Bounds on ground-state correlations in the extended Hubbard model on the chain of face-sharing octahedra at n = 10/9

Spin-½ electrons move on an infinite one-dimensional lattice with sites A, B and C in each cell. Each cell's bonds, with the far end's cell offset in brackets, are of two types:
  α (in triangles): A–B, A–C, B–C, with t = 1, V = 0.5
  β (between triangles): A–B(1), A–C(1), B–A(1), B–C(1), C–A(1), C–B(1), with t = 0.5, V = 0.25
Each site has six bonds.

  H = Σ_bonds [−t T_ij + V n_i n_j] + Σ_sites U d_i,

with T_ij = Σ_σ (c†_iσ c_jσ + h.c.), n_i = n_i↑ + n_i↓ and d_i = n_i↑ n_i↓. Here U = 4. There are n = 10/9 electrons per site, or 10/3 per cell, and e is the ground-state energy per site. What can be proved about ⟨d(A0)⟩ and ⟨n(A0) n(B0)⟩ and about other local means, in any ground state averaged over the translations and point symmetries of H? Sites are named by position, so B1 is site B of cell 1.

Bounds and proved ranges are rounded outwards (lower ends down, upper ends up). Percentages and ratios come from the printed numbers.

Averaging also over spin rotations changes none of the means bounded here. The state's expectation values (moments) have the given density, and obey four more kinds of constraint. Minimizing and maximizing a mean over all symmetric moments that do so is a semidefinite program, whose dual certifies the range.

Positivity: ⟨O†O⟩ ≥ 0 for every O on one bond, and for all linear combinations of the following. Operators are taken from windows: those of radius 0 and 1, counted in bonds, around the sites A0 B0 C0 A1 B1 hold 5 and 12 sites. The largest supplies c_i; b_i. That of radius 0 supplies S_i; {n_i, n_i²}; c_i c_i; c†_i c_j; c_i c_j; ñ_i c_j; S_i c_j; c†_i c_j c_j; S_i S_j; c†_i c_j c_k; S_i c_l. Here a pair i, j is a bond; a triple i, j, k is any three connected sites; l is two bonds from i; ñ_i = n_i − 1; b_iσ = (2n_i,−σ − 1)c_iσ; S is the spin. Adjoints and all spin components are included. Positivity is also imposed for all O on the sites A0 B0 C0, A0 B0 C1, A0 B0 A1, A0 B1 A2 and A0 B1 C2. These involve 615 moments and give e ≥ 0.825.

Energy: a ground state lies below every trial state. Uncorrelated sites, filled at random so as to minimize just the on-site terms, have energy 136/81. A Hartree–Fock state in a tripled cell (local spins up to 0.37, a net spin of 0.06 per site, densities that differ by up to 0.18 on equivalent sites) gives e ≤ 1.055. Matrix-product states of bond dimension 16, 40 and 100 give e ≤ 0.980, 0.950 and 0.937. So the moments' energy is held below 0.937.

Stationarity: ⟨[H, O]⟩ = 0 for every number-conserving O. A search among O of low degree gave three independent equations with no new moments.

Stability: the state is a ground state of H − μN for some chemical potential μ, so ⟨O†[H − μN, O]⟩ ≥ 0. This is imposed for linear combinations of one-site operators from the window of radius 0. Since μ is unknown, they have to conserve N. For Hermitian O it is the sum rule ⟨[O, [H, O]]⟩ ≥ 0, and with X_ij = Σ_σ (c†_iσ c_jσ + h.c.) n_i,−σ:
  O = d(A0) gives 2⟨X(A0,B0)⟩ + 2⟨X(A0,B1)⟩ ≥ 0;
  O = n(A0) gives 2⟨T(A0,B0)⟩ + 2⟨T(A0,B1)⟩ ≥ 0.

The table has the proved ranges as constraints are added, and then as some are weakened again.
constraints | ⟨d(A0)⟩ | ⟨n(A0) n(B0)⟩ | seconds
single bonds and energy | 0.111 to 0.530 | 0.446 to 1.881 | 0.1
positivity and energy | 0.126 to 0.255 | 1.095 to 1.277 | 14
+ stationarity | 0.140 to 0.245 | 1.111 to 1.264 | 14
+ stability | 0.140 to 0.245 | 1.111 to 1.264 | 15
all four, with the mean-field ceiling 1.055 | 0.125 to 0.281 | 1.076 to 1.323 | 15
no energy ceiling | 0.111 to 0.556 | 0.888 to 2.223 | 11
no energy ceiling and no stability | 0.111 to 0.556 | 0.888 to 2.223 | 10
For ⟨d(A0)⟩, stationarity narrows the range by 19%. With no ceiling it is 4.2 times as wide. For ⟨n(A0) n(B0)⟩, stationarity narrows the range by 16%. With no ceiling it is 8.7 times as wide.

With all constraints, and P_ij = c†_i↑ c†_i↓ c_j↓ c_j↑ + h.c., the proved ranges are these, beside uncertified values.
mean | bonds apart | proved range | best trial state | mean field
⟨d(A0)⟩ | 0 | 0.140 to 0.245 | 0.197 | 0.200
⟨T(A0,B1)⟩ | 1 | 0.187 to 0.678 | 0.290 | 0.258
⟨T(A0,B0)⟩ | 1 | 0.294 to 0.841 | 0.755 | 0.675
⟨T(A0,A1)⟩ | 2 | −0.757 to −0.080 | −0.494 | −0.296
⟨S(A0)·S(B1)⟩ | 1 | −0.258 to 0.102 | −0.003 | 0.007
⟨S(A0)·S(B0)⟩ | 1 | −0.220 to 0.098 | −0.116 | −0.067
⟨S(A0)·S(A1)⟩ | 2 | −0.399 to 0.121 | −0.104 | −0.042
⟨n(A0) n(B0)⟩ | 1 | 1.111 to 1.264 | 1.167 | 1.161
⟨n(A0) n(B1)⟩ | 1 | 1.113 to 1.277 | 1.217 | 1.216
⟨n(A0) n(A1)⟩ | 2 | 1.068 to 1.371 | 1.219 | 1.212
⟨P(A0,B1)⟩ | 1 | −0.068 to 0.084 | 0.004 | 0.003
⟨P(A0,B0)⟩ | 1 | −0.022 to 0.103 | 0.047 | 0.051

The sign of the spin correlation is left open for ⟨S(A0)·S(B1)⟩, ⟨S(A0)·S(B0)⟩ and ⟨S(A0)·S(A1)⟩. The ranges exclude none of the mean-field values. The energy itself is known to 15% of the 0.742 gained over the uncorrelated sites: 0.825 ≤ e ≤ 0.937.